Three quarks of masses 1, 2 and 15 with a Coulomb strength of 1/4

In the 3D continuum (ħ = 1), with no exchange symmetry imposed, H = p₁²/2 + p₂²/4 + p₃²/30 + Σ (rᵢⱼ − 1/(4rᵢⱼ)). Bound the lowest energy E at zero total momentum.

Final and intermediate bounds are rounded outwards (lower ones down, upper ones up), with their coefficients rounded in the safe direction. Gaps come from the printed numbers.

1. Sharing the kinetic energy. Each of these momenta is conjugate to its pair's separation, and is squared using p₁ + p₂ + p₃ = 0:
k₁₂ = 5p₁/8 − 3p₂/8, k₁₂² = 5p₁²/8 + 3p₂²/8 − 15p₃²/64
k₁₃ = 0.8p₁ − p₃/5, k₁₃² = 0.8p₁² − 0.16p₂² + p₃²/5
k₂₃ = 2p₂/3 − p₃/3, k₂₃² = −2p₁²/9 + 2p₂²/3 + p₃²/3
The kinetic energy is at least 0.442k₁₂² + 0.337k₁₃² + 0.207k₂₃², term by term:
p₁²: (5/8)·0.442 + 0.8·0.337 − (2/9)·0.207 ≤ 1/2
p₂²: (3/8)·0.442 − 0.16·0.337 + (2/3)·0.207 ≤ 1/4
p₃²: −(15/64)·0.442 + 0.2·0.337 + (1/3)·0.207 ≤ 1/30

2. The pairs. H is at least the sum of three pair Hamiltonians, each its ak² plus its potential. If φu > 0 and Q = r(h − ε)(φu)/φ ≥ 0, then h ≥ ε, by Barta's inequality. The polynomial u is the series solution of Q = 0, cut off and rounded down.
As 0.442 ≥ 1/2.27, pair 12 is at least h/2.27, with h = −∇² − 0.5675/r + 2.27r.
ε = 3.27, φ = exp(−2.6r): Q = −ru″ − (2 − 5.2r)u′ + (4.6325 − 10.03r + 2.27r²)u.
Then u = 1 + 2.31r + 2.11r² + 0.901r³ gives Q ≥ 0.0125 + 0.02307r + 0.007275r² + 2.309r³ − 4.248r⁴ + 2.045r⁵ ≥ 0, as 4.248² ≤ 4·2.309·2.045.
As 0.337 ≥ 1/2.97, pair 13 is at least h/2.97, with h = −∇² − 0.7425/r + 2.97r.
ε = 3.78, φ = exp(−2.9r): Q = −ru″ − (2 − 5.8r)u′ + (5.0575 − 12.19r + 2.97r²)u.
Then u = 1 + 2.528r + 2.542r² + 1.208r³ gives Q ≥ 0.0015 + 0.00576r + 0.001045r² + 3.6498r³ − 7.1758r⁴ + 3.5877r⁵ ≥ 0, as 7.1758² ≤ 4·3.6498·3.5877.
As 0.207 ≥ 1/4.84, pair 23 is at least h/4.84, with h = −∇² − 1.21/r + 4.84r.
ε = 4.69, φ = exp(−3.5r): Q = −ru″ − (2 − 7r)u′ + (5.79 − 16.94r + 4.84r²)u.
Then u = 1 + 2.89r + 3.33r² + 1.81r³ gives Q ≥ 0.01 + 0.0431r + 0.0641r² + 6.067r³ − 14.55r⁴ + 8.760r⁵ ≥ 0, as 14.55² ≤ 4·6.067·8.760.
So E ≥ 3.27/2.27 + 3.78/2.97 + 4.69/4.84 ≥ 3.682.

3. A Gaussian. Take ψ = exp(−(2r₁₂² + 4r₁₃² + 7r₂₃²)/2), and read its coefficients as conductances, with Laplacian
L = [6, −2, −4; −2, 9, −7; −4, −7, 11].
With node 3 grounded, its inverse is [9, 2; 2, 6]/50.
The resistances Rᵢⱼ are 11 (12), 9 (13) and 6 (23), over 50. Each component of rᵢⱼ has the variance Rᵢⱼ/2, so ⟨r⟩ = 2√(R/π) and ⟨1/r⟩ = 2/√(πR), while ⟨pᵢ²⟩ = 3Lᵢᵢ/2. The kinetic energy is (3/4)(6 + 9/2 + 11/15) = 8.425, Σ⟨1/r⟩ = 2√(50/π)·(1/√11 + 1/√9 + 1/√6) ≥ 8.3226, and Σ⟨r⟩ = 2(√11 + √9 + √6)/√(50π) ≤ 1.3989.

4. The upper bound. Stretching that state by t gives ⟨H⟩ ≤ 8.425/t² + 1.3989t − 2.0806/t. At t = 2.1, E ≤ 3.858.

Result: 3.682 ≤ E ≤ 3.858. The gap is 9.2% of the trial state's kinetic energy, 8.425/2.1² ≈ 1.91. Exact pair levels, which guided each ε, would give 3.797, and a basis of Gaussians gives 3.818 (both uncertified).

Second case. With no exchange symmetry imposed, H = p₁²/2 + p₂²/4 + p₃²/30 + Σ (rᵢⱼ − 0.6/rᵢⱼ).

1. Sharing the kinetic energy.
k₁₂ = 2p₁/3 − p₂/3, k₁₂² = 2p₁²/3 + p₂²/3 − 2p₃²/9
k₁₃ = 0.8p₁ − p₃/5, k₁₃² = 0.8p₁² − 0.16p₂² + p₃²/5
k₂₃ = 3p₂/4 − p₃/4, k₂₃² = −3p₁²/16 + 3p₂²/4 + p₃²/4
The kinetic energy is at least 57k₁₂²/140 + 45k₁₃²/133 + 64k₂₃²/285, term by term:
p₁²: (2/3)(57/140) + 0.8·(45/133) − (3/16)(64/285) = 1/2
p₂²: (1/3)(57/140) − 0.16·(45/133) + (3/4)(64/285) = 1/4
p₃²: −(2/9)(57/140) + 0.2·(45/133) + (1/4)(64/285) = 1/30

2. The pairs.
As 57/140 ≥ 1/2.46, pair 12 is at least h/2.46, with h = −∇² − 1.476/r + 2.46r.
ε = 2.30, φ = exp(−2.9r): Q = −ru″ − (2 − 5.8r)u′ + (4.324 − 10.71r + 2.46r²)u.
Then u = 1 + 2.162r + 1.863r² + 0.7476r³ gives Q ≥ 0.000088r + 0.000192r² + 1.6066r³ − 3.4239r⁴ + 1.8390r⁵ ≥ 0, as 3.4239² ≤ 4·1.6066·1.8390.
As 45/133 ≥ 1/2.96, pair 13 is at least h/2.96, with h = −∇² − 1.776/r + 2.96r.
ε = 2.27, φ = exp(−3.2r): Q = −ru″ − (2 − 6.4r)u′ + (4.624 − 12.51r + 2.96r²)u.
Then u = 1 + 2.31r + 2.15r² + 0.960r³ gives Q ≥ 0.004 + 0.05544r + 0.0035r² + 2.812r³ − 5.646r⁴ + 2.841r⁵ ≥ 0, as 5.646² ≤ 4·2.812·2.841.
As 64/285 ≥ 1/4.46, pair 23 is at least h/4.46, with h = −∇² − 2.676/r + 4.46r.
ε = 1.67, φ = exp(−3.3r): Q = −ru″ − (2 − 6.6r)u′ + (3.924 − 12.56r + 4.46r²)u.
Then u = 1 + 1.96r + 1.34r² gives Q ≥ 0.004 + 0.02704r + 2.788r² − 8.089r³ + 5.976r⁴ ≥ 0, as 8.089² ≤ 4·2.788·5.976.
So E ≥ 2.30/2.46 + 2.27/2.96 + 1.67/4.46 ≥ 2.076.

3. A Gaussian. Take ψ = exp(−(r₁₂² + 2r₁₃² + 4r₂₃²)/2), and read its coefficients as conductances, with Laplacian
L = [3, −1, −2; −1, 5, −4; −2, −4, 6].
With node 3 grounded, its inverse is [5, 1; 1, 3]/14.
The resistances Rᵢⱼ are 6 (12), 5 (13) and 3 (23), over 14. The kinetic energy is (3/4)(3 + 5/2 + 6/15) = 4.425, Σ⟨1/r⟩ = 2√(14/π)·(1/√6 + 1/√5 + 1/√3) ≥ 6.0493, and Σ⟨r⟩ = 2(√6 + √5 + √3)/√(14π) ≤ 1.9354.

4. The upper bound. Stretching that state by t gives ⟨H⟩ ≤ 4.425/t² + 1.9354t − 3.6295/t. At t = 1.3, E ≤ 2.343.

Result: 2.076 ≤ E ≤ 2.343. The gap is 10.2% of the trial state's kinetic energy, 4.425/1.3² ≈ 2.62. Exact pair levels would give 2.169, and a basis of Gaussians gives 2.220 (both uncertified).